A massless particle in a well behind a barrier: local-energy bounds for a nonlocal operator

In the continuum in three dimensions (ħ = c = 1), H = |p| + V(r), where |p| = √(−∇²) and V = 12(r² − 2)e^(−r²/2). Bound the lowest level E for ℓ = 0, ℓ = 1 and ℓ = 3. Gaps are relative to the binding energy.

Bounds are rounded outwards (lower ones down, upper ones up). Gaps come from the printed numbers.

Dividing out r^ℓ turns each sector into the radial problem in D = 3 + 2ℓ dimensions. The kernel of |p| is negative off the diagonal, so Barta's inequality survives: E ≥ inf L, with L = V + (|p|ψ)/ψ, for any positive ψ. Take ψ = z^h Q(z), with z = a²/(a² + r²), h = (D + 1)/2 and a polynomial Q. Since z^h is the Poisson kernel, |p| acts on it by a derivative in a, and further derivatives give |p|z^(h+j) = z^h Tⱼ(z)/a, with T₀ = 2hz − 1 and Tⱼ₊₁ = Tⱼ + [Tⱼ/2 − (1 − z)(hTⱼ + zTⱼ′)]/(h + j). For each number of terms, a is chosen anew and linear programs choose Q, which is rounded to integers, and interval arithmetic proves each infimum. The tables show L at a few radii, the Ritz upper bound from the same functions, and the gap between the two bounds.

For ℓ = 0, D = 3, and the recursion starts with T₀ = −1 + 4z, T₁ = −1/4 − 2z + 6z², T₂ = −1/8 − z/2 − 3z² + 8z³ and T₃ = −5/64 − z/4 − 3z²/4 − 4z³ + 10z⁴.
- a = 0.4 and Q = 1 give L = V + (−5 + 20z)/2 ≥ −18.05, tightest at r ≈ 0.33. This ψ has ⟨|p|⟩ = 15/4 and ⟨V⟩ ≈ −20.798.
- a = 0.5 and Q = 1 + 3z give L = V + (−7 − 8z + 72z²)/(2Q) ≥ −17.88, tightest at r ≈ 0.33.
- a = 0.8 and Q = 9 − 31z + 31z² give L = V + (−205 + 3300z − 11160z² + 9920z³)/(32Q) ≥ −17.57, tightest at r ≈ 0 and 0.54.
- a = 0.8 and Q = 1 + 5z − 35z² + 58z³ give L = V + (−385 − 480z + 14640z² − 81920z³ + 92800z⁴)/(128Q) ≥ −17.434, tightest at r ≈ 0.31.
- a = 0.8 and Q = 36 − 471z + 3648z² − 11024z³ + 16910z⁴ − 6097z⁵ give L ≥ −17.4068, tightest at r ≈ 0 and 0.35.
terms | L(0.06) | L(0.15) | L(0.3) | L(0.8) | L(1.5) | lower | upper | gap | lower bound's time
1 | −16.63 | −17.20 | −18.01 | −12.35 | −0.86 | −18.05 | −17.048 | 5.8% | 10 ms
2 | −16.95 | −17.30 | −17.85 | −12.82 | −1.75 | −17.88 | −17.370 | 2.9% | 0.3 s
3 | −17.56 | −17.55 | −17.51 | −14.48 | 1.71 | −17.57 | −17.355 | 1.2% | 0.3 s
4 | −17.365 | −17.394 | −17.433 | −17.339 | −2.39 | −17.434 | −17.4042 | 0.17% | 0.3 s
6 | −17.4061 | −17.4045 | −17.4061 | −17.3895 | −15.65 | −17.4068 | −17.40453 | 0.013% | 0.5 s
With up to eight terms Ritz reaches −17.40453, which leaves a gap of 0.013% of the binding energy, itself about 17.4.

For ℓ = 1, D = 5, and the recursion starts with T₀ = −1 + 6z, T₁ = −1/6 − 2z + 8z², T₂ = −1/16 − 3z/8 − 3z² + 10z³ and T₃ = −1/32 − 3z/20 − 3z²/5 − 4z³ + 12z⁴.
- a = 0.5 and Q = 1 give L = V + (−2 + 12z) ≥ −15.14, tightest at r ≈ 0.35. This ψ has ⟨|p|⟩ = 5 and ⟨V⟩ ≈ −19.004.
- a = 0.6 and Q = 1 + 24z give L = V + (−25 − 210z + 960z²)/(3Q) ≥ −14.98, tightest at r ≈ 0.34.
- a = 0.8 and Q = 6 − 23z + 25z² give L = V + (−895 + 17430z − 62160z² + 60000z³)/(192Q) ≥ −14.664, tightest at r ≈ 0.22.
- a = 0.8 and Q = 1 − 3z − z² + 9z³ give L = V + (−115 + 1764z − 4224z² − 7360z³ + 17280z⁴)/(128Q) ≥ −14.603, tightest at r ≈ 0.35.
- a = 1 and Q = 3 + 1162z − 8807z² + 25726z³ − 34584z⁴ + 18844z⁵ give L ≥ −14.5616, tightest at r ≈ 0.29 and 0.57.
terms | L(0.08) | L(0.2) | L(0.4) | L(0.8) | L(2) | lower | upper | gap | lower bound's time
1 | −14.15 | −14.71 | −15.07 | −10.48 | 1.95 | −15.14 | −14.004 | 7.8% | 6 ms
2 | −14.42 | −14.74 | −14.90 | −11.03 | −0.75 | −14.98 | −14.528 | 3.1% | 0.1 s
3 | −14.647 | −14.663 | −14.615 | −13.38 | 4.01 | −14.664 | −14.514 | 1.0% | 0.2 s
4 | −14.457 | −14.537 | −14.595 | −14.538 | 3.71 | −14.603 | −14.5581 | 0.31% | 0.3 s
6 | −14.5554 | −14.5600 | −14.5602 | −14.5096 | 3.81 | −14.5616 | −14.55852 | 0.021% | 0.8 s
With up to eight terms Ritz reaches −14.55861, which leaves a gap of 0.020% of the binding energy, itself about 14.6.

For ℓ = 3, D = 9, and the recursion starts with T₀ = −1 + 10z, T₁ = −1/10 − 2z + 12z² and T₂ = −1/40 − z/4 − 3z² + 14z³.
- a = 0.6 and Q = 1 give L = V + (−5 + 50z)/3 ≥ −10.52, tightest at r ≈ 0.42. This ψ has ⟨|p|⟩ = 15/2 and ⟨V⟩ ≈ −16.887.
- a = 0.6 and Q = 1 + 27z give L = V + (−37 − 440z + 3240z²)/(6Q) ≥ −10.35, tightest at r ≈ 0.50.
- a = 0.8 and Q = 11 − 52z + 68z² give L = V + (−75 + 1970z − 8280z² + 9520z³)/(8Q) ≥ −9.988, tightest at r ≈ 0.46.
- With four terms the search removed under 15% of the error, so no bound is listed.
terms | L(0.1) | L(0.3) | L(0.6) | L(1.2) | L(3) | lower | upper | gap | lower bound's time
1 | −9.21 | −10.24 | −9.77 | −1.60 | −0.09 | −10.52 | −9.387 | 11% | 9 ms
2 | −7.86 | −9.49 | −10.08 | −3.15 | −3.08 | −10.35 | −9.883 | 4.7% | 0.2 s
3 | −9.548 | −9.869 | −9.935 | −1.135 | 1.28 | −9.988 | −9.9187 | 0.70% | 0.2 s
With up to eight terms Ritz reaches −9.9313, which leaves a gap of 0.57% of the binding energy, itself about 9.94.

The step from ℓ = 0 to ℓ = 1 is between 2.8429 and 2.8482.